Bound states of a network with ten attractive vertices and one lead

The wires are AB, AC, BE, CD, DF, EM, FG, FH, GI, HJ, IK, IL, JM of length 1. A half-infinite lead starts at J. A continuous ψ has the energy ∫ψ′² + Σαψ(vertex)², with α = −1 at B, C, E, F, G, I, J, K, L and M; α = 2 at A, D and H. Count the levels λ = −κ² below the continuum, and bound them.

Bounds on λ and κ are rounded outwards (lower ones down, upper ones up), and for the supersolution κ coth κℓ is rounded down and κ/sinh κℓ up. Percentages and factors come from the printed bounds, and are rounded up.

For given vertex values, named after the vertices, the least energy is approached with ψ linear on the wires and nearly constant on the leads:

4A² + B² + C² + 4D² + E² + 2F² + G² + 4H² + 2I² + J² + M² − 2AB − 2AC − 2BE − 2CD − 2DF − 2EM − 2FG − 2FH − 2GI − 2HJ − 2IK − 2IL − 2JM
= 4(A − B/4 − C/4)² + (3/4)(B − C/3 − 4E/3)² + (2/3)(C − 3D/2 − E/2)² + (5/2)(D − E/5 − 2F/5)² − (3/5)(E + F/3 + 5M/3)² + (G − F − I)² + 4(H − F/4 − J/4)² + (3/4)(J − F/3 − 4M/3)² + (4/3)M² + (1/3)(F − 3I)² − 2(I + K/2 + L/2)² + (1/2)(K + L)².

With two negative squares, there are exactly two negative levels. Only twelve squares appear, so there is also a bounded solution at exactly zero energy.

Cutting every wire at its midpoint lowers all levels, and forcing ψ = 0 at a vertex's neighbours raises the lowest. Either way, each attractive vertex is left at the centre of a star, whose κ solves one equation.

vertex | cut star | pinned star
B, C, E, G, M | κ[2 tanh(κ/2)] = 1, κ ≤ 1.044 | unbound: Σ1/ℓ = 2 ≥ 1
F, I | κ[3 tanh(κ/2)] = 1, κ ≤ 0.84 | unbound: Σ1/ℓ = 3 ≥ 1
J | κ[1 + 2 tanh(κ/2)] = 1, κ ≤ 0.624 | unbound: Σ1/ℓ = 2 ≥ 1
K, L | κ[tanh(κ/2)] = 1, κ ≤ 1.544 | unbound: Σ1/ℓ = 1 ≥ 1

So λ₁ ≥ −2.39. No pinned star binds, though the network does.

For given vertex values, the least energy plus κ²∫ψ² is a quadratic form. Its matrix Q has the diagonal α + κ×(leads) + Σκ coth κℓ and the off-diagonals −κ/sinh κℓ. At κ = 1.2, (κ coth κℓ, κ/sinh κℓ) is (1.439, 0.795) for ℓ = 1. Rounded down and applied to (1, 1, 1, 1, 1, 2, 6, 1, 12, 1, 22, 22, 1), Q gives

A: 4.878×1 − 0.795×(1 + 1) = 3.288
B: 1.878×1 − 0.795×(1 + 1) = 0.288
C: 1.878×1 − 0.795×(1 + 1) = 0.288
D: 4.878×1 − 0.795×(1 + 2) = 2.493
E: 1.878×1 − 0.795×(1 + 1) = 0.288
F: 3.317×2 − 0.795×(1 + 6 + 1) = 0.274
G: 1.878×6 − 0.795×(2 + 12) = 0.138
H: 4.878×1 − 0.795×(2 + 1) = 2.493
I: 3.317×12 − 0.795×(6 + 22 + 22) = 0.054
J: 3.078×1 − 0.795×(1 + 1) = 1.488
K: 0.439×22 − 0.795×12 = 0.118
L: 0.439×22 − 0.795×12 = 0.118
M: 1.878×1 − 0.795×(1 + 1) = 0.288

Such a positive vector with no negative row (a supersolution) makes Q positive semidefinite, so λ₁ ≥ −1.44. In general Q has one negative pivot for each level below −κ². Take the pivots from A to M.

At κ = 1.194 they are 4.87, 1.74, 1.73, 4.50, 1.50, 3.17, 1.67, 4.65, 2.92, 2.93, 0.218, 0.0025, 1.23, and at 1.193 the negative one is L's −0.00027, so −1.4257 ≤ λ₁ ≤ −1.4232.
At κ = 0.822 they are 4.43, 1.25, 1.22, 3.78, 0.774, 2.43, 1.10, 4.00, 1.90, 2.05, −0.207, 0.656, 0.0011, and at 0.821 the negative ones are K's −0.21 and M's −0.0038, so −0.6757 ≤ λ₂ ≤ −0.6740.

Against those upper bounds, κ² of the deepest cut stars overstates the binding energies by at most 68% and a factor of 3.6, and the supersolution, with κ set just above the numerical ground state's, overstates the first by at most 1.2%.